Is the CCSD density matrix that of any state? Thioketene (H₂CCS) with C–H at 1.9 Å, (12e, 11o)

The model geometry is planar C2v, with these bond lengths in Å: C1–C2 1.31; C2–S 1.56; C1–H1, C1–H2 1.09. Angles: C1–C2–S 180°, H1–C1–C2 121°. From there C1–H1 and C1–H2 are set to 1.9 Å, the pieces moving rigidly. H is the Coulomb Hamiltonian of 12 electrons in the 11 natural orbitals of a ¹A₁ CASSCF/cc-pVDZ solution, with 9 inner orbitals (7 a₁, 1 b₁, 1 b₂) kept full. This finite model is defined by its integrals in double precision, and its lower bounds say nothing about the continuum.

Orbitals (C2v labels; main atomic weights):
1 (b₁): π(C2–S); S 3p 85%, C2 2p 15%
2 (a₁): σ(C1–C2); C1 2s 32%, C2 2p 31%, C2 2s 20%
3 (b₁): π(C1–C2); C1 2p 56%, C2 2p 37%
4 (b₂): in-plane π(C2–S); S 3p 46%, C2 2p 42%
5 (a₁): σ(C–H); H 1s 38%, C1 2p 33%
6 (b₂): σ(C–H); H 1s 53%, C1 2p 32%
7 (a₁): σ*(C–H); H 1s 62%, C1 2s 21%
8 (b₂): σ*(C–H); H 1s 40%, C1 2p 24%, S 3p 23%
9 (b₁): π*(C1–C2, C2–S); C2 2p 47%, C1 2p 43%
10 (b₂): in-plane π*(C2–S); C2 2p 44%, C1 2p 34%
11 (a₁): σ*(C1–C2); C2 2s 34%, C1 2p 31%, C1 2s 18%

The determinant Φ with occupations |22222200000⟩ lies at −474.0813 hartree. E is H's lowest singlet eigenvalue, in millihartree (mEh) from there, and −E will be called the correlation energy. Which positivity conditions do the CCSD moments break, and does that take the CCSD energy below E?

Energy bounds are rounded outwards (lower ones down, upper ones up), and the Hartree–Fock, MP2, CCSD and CCSD(T) energies towards E. The bounds' gaps, and the percentages that follow, come from the printed numbers.

⟨H⟩ is linear in the one- and two-electron density matrices (the moments), so its minimum under conditions that every state obeys is a lower bound, here certified in interval arithmetic. The minimizing moments are called the optimum. With annihilators a, occupations n = a†a and their total N, ⟨B†B⟩ ≥ 0 for any linear combination B of monomials aa (D), a†a† (Q) or a†a (G). For aaa (T1) or a†aa (T2), the three-electron terms cancel in ⟨B†B + BB†⟩ ≥ 0. The moments are spin-invariant, and obey the sum rules ⟨X(N − 12)⟩ = ⟨XS_z⟩ = 0 for X = 1 or a†a.

Full CI (15,512 ¹A₁ functions) gives a state Ψ with the leading weights |22222200000⟩ 0.743, |22221111000⟩ 0.054, |22222002000⟩ 0.027, |22222020000⟩ 0.024, |22220220000⟩ 0.024, |22022200200⟩ 0.018. Another singlet lies only about 57 mEh higher, so an optimum may resemble a mixture of states more than Ψ. Ψ proves E ≤ −218.66 and is numerically exact, so a lower bound's gap to that is its own slack. MP2, CCSD (iterated from the CISD amplitudes) and CCSD(T) are floating-point values for the same H, on the restricted Hartree–Fock solution that Φ relaxes to. Its HOMO–LUMO gap is 0.35 hartree. In mEh from Φ, it lies at −2.11, MP2 at −155.51, CCSD at −209.66 and CCSD(T) at −216.50.

The CCSD moments are symmetrized matrix elements between its left (Λ) and right states. They obey the sum rules and give its energy, but since the two states differ, squares need not be positive. Like the optima, they are uncertified. In this selection, n with no arrow counts both spins, and S is an orbital's spin.
rounded mean of | Ψ | CCSD | DQG+T1+T2 | DQG
n₁ | 1.987 | 1.992 | 1.983 | 1.942
n₂ | 1.980 | 1.982 | 1.979 | 1.969
n₃ | 1.921 | 1.924 | 1.911 | 1.811
n₄ | 1.919 | 1.927 | 1.914 | 1.904
n₅ | 1.842 | 1.854 | 1.837 | 1.826
n₆ | 1.781 | 1.810 | 1.774 | 1.753
n₇ | 0.209 | 0.185 | 0.217 | 0.266
n₈ | 0.188 | 0.167 | 0.201 | 0.306
n₉ | 0.091 | 0.082 | 0.098 | 0.107
n₁₀ | 0.062 | 0.059 | 0.066 | 0.085
n₁₁ | 0.019 | 0.018 | 0.020 | 0.030
a†₈↑a†₈↓a₆↓a₆↑ | −0.163 | −0.157 | −0.166 | −0.201
a†₇↑a†₇↓a₅↓a₅↑ | −0.162 | −0.161 | −0.163 | −0.170
a†₇↑a†₇↓a₆↓a₆↑ | −0.149 | −0.136 | −0.146 | −0.170
S₅·S₆ | −0.047 | −0.048 | −0.048 | −0.042
S₇·S₈ | −0.044 | −0.044 | −0.045 | −0.034

An eigenvalue is the least value of a condition's mean square over B with coefficients of norm 1. For the CCSD moments:
condition | eigenvalue | its operator B
D | −0.00092 | 0.65 a₈↓a₈↑ + 0.51 a₁₀↓a₈↑ − 0.51 a₁₀↑a₈↓ − 0.19 a₇↓a₇↑ + 0.12 a₆↓a₆↑ + …
Q | −0.0013 | 0.94 a†₅↑a†₅↓ − 0.19 a†₃↑a†₃↓ − 0.17 a†₆↑a†₆↓ + 0.15 a†₇↑a†₇↓ + …
G | −0.0012 | 0.65 a†₅↑a₈↑ + 0.65 a†₅↓a₈↓ + 0.22 a†₅↑a₁₀↑ + 0.22 a†₅↓a₁₀↓ + 0.11 a†₇↑a₆↑ + …
T1 | −0.00030 | 0.95 a₉↓a₉↑a₁↑ + 0.15 a₃↓a₃↑a₁↑ − 0.12 a₈↓a₈↑a₁↑ − 0.11 a₁₀↓a₉↑a₄↑ + 0.10 a₁₀↓a₁₀↑a₁↑ + …
T2 | −0.0035 | 0.34 n₈↓a₆↑ + 0.33 n₈↑a₆↑ + 0.23 n₇↑a₆↑ − 0.22 a†₆↓a₈↓a₈↑ + 0.21 n₁₀↑a₆↑ + …

CCSD violates D, for example on orbitals 4 [in-plane π(C2–S)], 5, 6 [σ(C–H)] and 7, 8 [σ*(C–H)]. Take B₁ = a₅↑a₄↑, B₂ = a₆↑a₅↑ and B₃ = a₈↑a₇↑.
rounded mean of | Ψ | CCSD
B₁†B₁ = n₄↑n₅↑ | 0.88397 | 0.89097
B₂†B₂ = n₅↑n₆↑ | 0.82052 | 0.83238
B₃†B₃ = n₇↑n₈↑ | 0.00993 | 0.00029
B₁†B₂ = −n₅↑a†₄↑a₆↑ | 0.00007 | −0.00080
B₁†B₃ = a†₄↑a†₅↑a₈↑a₇↑ | −0.01698 | −0.01508
B₂†B₃ = a†₅↑a†₆↑a₈↑a₇↑ | 0.00709 | 0.00935
For B = B₁ − B₂ + 60B₃, the last column gives ⟨B†B⟩ = 0.89097 + 0.83238 + 3600×0.00029 + 2×0.00080 − 120×0.01508 − 120×0.00935 = −0.16265, against 34.56395 in Ψ.

CCSD violates Q, for example on orbitals 5, 6 [σ(C–H)] and 7 [σ*(C–H)]. Take B₁ = a†₇↑a†₇↓, B₂ = a†₆↑a†₆↓ and B₃ = a†₅↑a†₅↓.
rounded mean of | Ψ | CCSD
B₁†B₁ = (1−n₇↑)(1−n₇↓) = 1 − n₇↑ − n₇↓ + n₇↑n₇↓ | 0.85398 | 0.86681
B₂†B₂ = (1−n₆↑)(1−n₆↓) = 1 − n₆↑ − n₆↓ + n₆↑n₆↓ | 0.06448 | 0.05138
B₃†B₃ = (1−n₅↑)(1−n₅↓) = 1 − n₅↑ − n₅↓ + n₅↑n₅↓ | 0.03770 | 0.03258
B₁†B₂ = a₇↓a₇↑a†₆↑a†₆↓ = a†₆↑a†₆↓a₇↓a₇↑ | −0.14850 | −0.13624
B₁†B₃ = a₇↓a₇↑a†₅↑a†₅↓ = a†₅↑a†₅↓a₇↓a₇↑ | −0.16154 | −0.16056
B₂†B₃ = a₆↓a₆↑a†₅↑a†₅↓ = a†₅↑a†₅↓a₆↓a₆↑ | 0.03349 | 0.03473
For B = B₁ − 2B₂ + 7B₃, the last column gives ⟨B†B⟩ = 0.86681 + 4×0.05138 + 49×0.03258 + 4×0.13624 − 14×0.16056 − 28×0.03473 = −0.00657, against 0.35392 in Ψ.

CCSD violates G, for example on orbitals 5, 6 [σ(C–H)] and 7, 8 [σ*(C–H)]. Take B₁ = a†₇↑a₆↓, B₂ = a†₆↑a₇↓ and B₃ = a†₅↑a₈↓.
rounded mean of | Ψ | CCSD
B₁†B₁ = n₆↓(1−n₇↑) = n₆↓ − n₆↓n₇↑ | 0.83781 | 0.85106
B₂†B₂ = (1−n₆↑)n₇↓ = n₇↓ − n₆↑n₇↓ | 0.05178 | 0.03861
B₃†B₃ = (1−n₅↑)n₈↓ = n₈↓ − n₅↑n₈↓ | 0.02505 | 0.01709
B₁†B₂ = a†₆↓a₇↑a†₆↑a₇↓ = −a†₆↑a†₆↓a₇↓a₇↑ | 0.14850 | 0.13624
B₁†B₃ = a†₆↓a₇↑a†₅↑a₈↓ = −a†₅↑a†₆↓a₈↓a₇↑ | 0.11378 | 0.10864
B₂†B₃ = a†₇↓a₆↑a†₅↑a₈↓ = −a†₅↑a†₇↓a₈↓a₆↑ | 0.02522 | 0.02488
For B = B₁ + 7B₂ − 16B₃, the last column gives ⟨B†B⟩ = 0.85106 + 49×0.03861 + 256×0.01709 + 14×0.13624 − 32×0.10864 − 224×0.02488 = −0.02425, against 2.57659 in Ψ.

CCSD violates T1, for example on orbitals 1 [π(C2–S)], 2 [σ(C1–C2)], 3 [π(C1–C2)], 5 [σ(C–H)] and 9 [π*(C1–C2, C2–S)]. Take B₁ = a₂↓a₂↑a₁↑, B₂ = a₃↓a₃↑a₁↑, B₃ = a₅↓a₅↑a₁↑ and B₄ = a₉↓a₉↑a₁↑ (braces are anticommutators).
rounded mean of | Ψ | CCSD
{B₁†, B₁} = n₁↑n₂↑n₂↓ + (1−n₁↑)(1−n₂↑)(1−n₂↓) = 1 − n₁↑ − n₂↑ − n₂↓ + n₁↑n₂↑ + n₁↑n₂↓ + n₂↑n₂↓ | 0.976842 | 0.980556
{B₂†, B₂} = n₁↑n₃↑n₃↓ + (1−n₁↑)(1−n₃↑)(1−n₃↓) | 0.938969 | 0.944144
{B₃†, B₃} = n₁↑n₅↑n₅↓ + (1−n₁↑)(1−n₅↑)(1−n₅↓) | 0.874590 | 0.882614
{B₄†, B₄} = n₁↑n₉↑n₉↓ + (1−n₁↑)(1−n₉↑)(1−n₉↓) | 0.024712 | 0.023626
{B₁†, B₂} = [n₁↑ + (1−n₁↑)]a†₂↑a†₂↓a₃↓a₃↑ = a†₂↑a†₂↓a₃↓a₃↑ | 0.002943 | 0.003025
{B₁†, B₃} = [n₁↑ + (1−n₁↑)]a†₂↑a†₂↓a₅↓a₅↑ = a†₂↑a†₂↓a₅↓a₅↑ | 0.001610 | 0.001708
{B₁†, B₄} = [n₁↑ + (1−n₁↑)]a†₂↑a†₂↓a₉↓a₉↑ = a†₂↑a†₂↓a₉↓a₉↑ | −0.011848 | −0.011751
{B₂†, B₃} = [n₁↑ + (1−n₁↑)]a†₃↑a†₃↓a₅↓a₅↑ = a†₃↑a†₃↓a₅↓a₅↑ | 0.005702 | 0.005131
{B₂†, B₄} = [n₁↑ + (1−n₁↑)]a†₃↑a†₃↓a₉↓a₉↑ = a†₃↑a†₃↓a₉↓a₉↑ | −0.146880 | −0.148419
{B₃†, B₄} = [n₁↑ + (1−n₁↑)]a†₅↑a†₅↓a₉↓a₉↑ = a†₅↑a†₅↓a₉↓a₉↑ | −0.015333 | −0.013289
For B = B₁ + 12B₂ + B₃ + 76B₄, the last column gives ⟨B†B + BB†⟩ = 0.980556 + 144×0.944144 + 0.882614 + 5776×0.023626 + 24×0.003025 + 2×0.001708 − 152×0.011751 + 24×0.005131 − 1824×0.148419 − 152×0.013289 = −0.039494, against 7.969548 in Ψ.

The lower bounds L are:
conditions | L | gap over −E | seconds
DQ | −2568.77 | 1075% | 0.6
DQG | −272.92 | 25% | 0.8
DQG+T1 | −247.11 | 13% | 2.1
DQG+T1+T2 | −222.27 | 1.7% | 22
Each comes with an identity ⟨H⟩ − L = a sum of squares, which holds for any moments that obey the sum rules. Split by condition, the certificates found give, in mEh:
certificate | moments | D | Q | G | T1 | T2 | rounding | ⟨H⟩ − L
DQ | Ψ | 172.49 | 2177.61 | – | – | – | 0.01 | 2350.11
DQ | CCSD | 169.04 | 2190.07 | – | – | – | 0.00 | 2359.11
DQG | Ψ | 7.81 | 9.21 | 37.23 | – | – | 0.01 | 54.26
DQG | CCSD | 7.82 | 9.47 | 45.97 | – | – | 0.00 | 63.26
DQG+T1 | Ψ | 0.51 | 1.72 | 11.08 | 15.13 | – | 0.01 | 28.45
DQG+T1 | CCSD | 0.40 | 2.31 | 18.23 | 16.51 | – | 0.00 | 37.45
DQG+T1+T2 | Ψ | 0.09 | 0.24 | 0.66 | 0.13 | 2.48 | 0.01 | 3.61
DQG+T1+T2 | CCSD | 0.20 | 0.52 | 3.13 | 0.27 | 8.48 | 0.01 | 12.61

CCSD is at least 9.00 mEh above E (about 4.1% of −E), although no state has its moments. CCSD(T) is at least 2.16 mEh above E (about 0.99% of −E). MP2 is at least 63.15 mEh above E (about 29% of −E).